A particle in a dodecomino

· · A · · ·
· · B · · ·
C D E F G H
I J K L · ·

A to L are unit squares. Bound the lowest eigenvalue λ of the continuum −∇² in the lettered region, with ψ = 0 on its walls. How much does λ rise when one square is removed?

Bounds, including those on each rise, are rounded outwards (lower ones down, upper ones up). Gaps and rises come from the printed bounds.

Enlarging the region lowers λ, so the enclosing 6×4 box gives λ ≥ π²(1/36 + 1/16) ≥ 0.8910. Rounding it into a disc of the same area 12 also lowers it (Faber–Krahn), so λ ≥ 2.4048²π/12 ≥ 1.514. Along a wall-to-wall chord of length ℓ, the kinetic energy is at least π²/ℓ² per unit probability. Summed over the axis-parallel chords through a point, 1/ℓ² is 1/36 + 1/16 = 13/144 in E; 1/16 + 1/16 = 1/8 in K; 1/36 + 1/4 = 5/18 in C, D and F; 1/16 + 1/4 = 5/16 in I, J and L; 1/36 + 1 = 37/36 in G and H; 1/16 + 1 = 17/16 in A and B. So λ ≥ 13π²/144 ≥ 0.8910.

The inscribed 4×2 rectangle CDEFIJKL gives λ ≤ 5π²/16 ≤ 3.085. A better trial state mixes the normalized ground states of three rectangles, each extended by zero: u₁ on CDEFIJKL (4×2, level 3.085), u₂ on CDEFGH (6×1, level 10.15) and u₃ on ABEK (1×4, level 10.49). Where they overlap, (∫uᵢuⱼ, ∫∇uᵢ·∇uⱼ) is (0.486, 1.34) for u₁u₂; (0.347, 0.430) for u₁u₃; (0.289, 0.258) for u₂u₃. These are rounded to the safe side, and ψ = 20u₁ + u₂ + 2u₃ has ∫ψ² ≥ 453.356 and ∫|∇ψ|² ≤ 1375.142, so λ ≤ 3.034.

Hersch's method gives each shared edge its own number p, and adds p∫ψ² over that edge to the energy on one side and −p∫ψ² on the other, which changes nothing in total. Each square then separates into intervals with these Robin coefficients at their ends (∞ at walls), and λ is at least the lowest square's level. The table gives each interval's two coefficients and its ground state, with rounded constants and coordinates measured within the square, and adds up the exact levels, each rounded down.

square | x ends: ground state | y ends: ground state | level ≥
A | (∞, ∞): sin(πx) | (−2.69, ∞): sinh(2.66(1−y)) | 9.869 − 7.097 = 2.772
B | (∞, ∞): sin(πx) | (−2.66, 2.69): sinh(2.66(1−y) + 2.6) | 9.869 − 7.075 = 2.794
C | (∞, −0.88): sin(0.593x) | (−0.03, ∞): sin(1.55(1−y)) | 0.351 + 2.407 = 2.758
D | (0.88, −0.44): sin(0.215x + 0.24) | (0.13, ∞): sin(1.65(1−y)) | 0.046 + 2.720 = 2.766
E | (0.44, 0.93): cos(1.09x − 0.38) | (0.15, 2.66): sin(1.25(1−y) + 0.44) | 1.188 + 1.564 = 2.752
F | (−0.93, 2.66): sinh(0.691(1−x) + 0.27) | (0.42, ∞): sin(1.80(1−y)) | −0.478 + 3.240 = 2.762
G | (−2.66, 2.69): sinh(2.66(1−x) + 2.6) | (∞, ∞): sin(πy) | −7.075 + 9.869 = 2.794
H | (−2.69, ∞): sinh(2.66(1−x)) | (∞, ∞): sin(πy) | −7.097 + 9.869 = 2.772
I | (∞, −0.92): sin(0.486x) | (∞, 0.03): sin(1.59y) | 0.236 + 2.527 = 2.763
J | (0.92, −0.11): cos(0.744x − 0.89) | (∞, −0.13): sin(1.48y) | 0.553 + 2.200 = 2.753
K | (0.11, 0.56): cos(0.770x − 0.14) | (∞, −0.15): sin(1.47y) | 0.593 + 2.158 = 2.751
L | (−0.56, ∞): sin(1.10(1−x)) | (∞, −0.42): sin(1.25y) | 1.209 + 1.551 = 2.760

Hence λ ≥ 2.751, set by K. Subdividing tightens this. Each row below uses the optimal p on its grid for the lower bound, and Rayleigh–Ritz with piecewise biquadratic functions for the upper one. Graded parts grow as 1:3:5:… from both ends.

parts per side | numbers p | functions | lower | upper | gap/upper | time
1 | 14 | 29 | 2.757 | 2.902 | 5.0% | 10 ms
2 equal | 76 | 153 | 2.786 | 2.875 | 3.1% | 20 ms
4 equal | 344 | 689 | 2.823 | 2.867 | 1.5% | 50 ms
8 equal | 1456 | 2913 | 2.843 | 2.864 | 0.73% | 0.2 s
8 graded | 1456 | 2913 | 2.8526 | 2.8615 | 0.31% | 0.2 s
16 graded | 5984 | 11969 | 2.8586 | 2.8612 | 0.091% | 0.9 s

The certificate's 2.751 closes 92% of the gap between Faber–Krahn's 1.514 and the upper bound 2.8612.

Removing a square can only raise λ. The same method encloses the new level, here for seven of the squares, favouring the well-occupied ones, beside the (uncertified) probability that each held before. Rises are measured from [2.8586, 2.8612].

removed | probability | lower | upper | rise
D | 18% | 4.297 | 4.309 | 50% to 51%
E, which cuts off AB | 26% | 4.694 | 4.699 | 64% to 65%
G, which cuts off H | 0.1% | 2.887 | 2.892 | 0.90% to 1.2%
I | 3.2% | 3.156 | 3.163 | 10% to 11%
J | 17% | 4.154 | 4.168 | 45% to 46%
K | 20% | 4.661 | 4.669 | 62% to 64%
L | 5.2% | 3.360 | 3.366 | 17% to 18%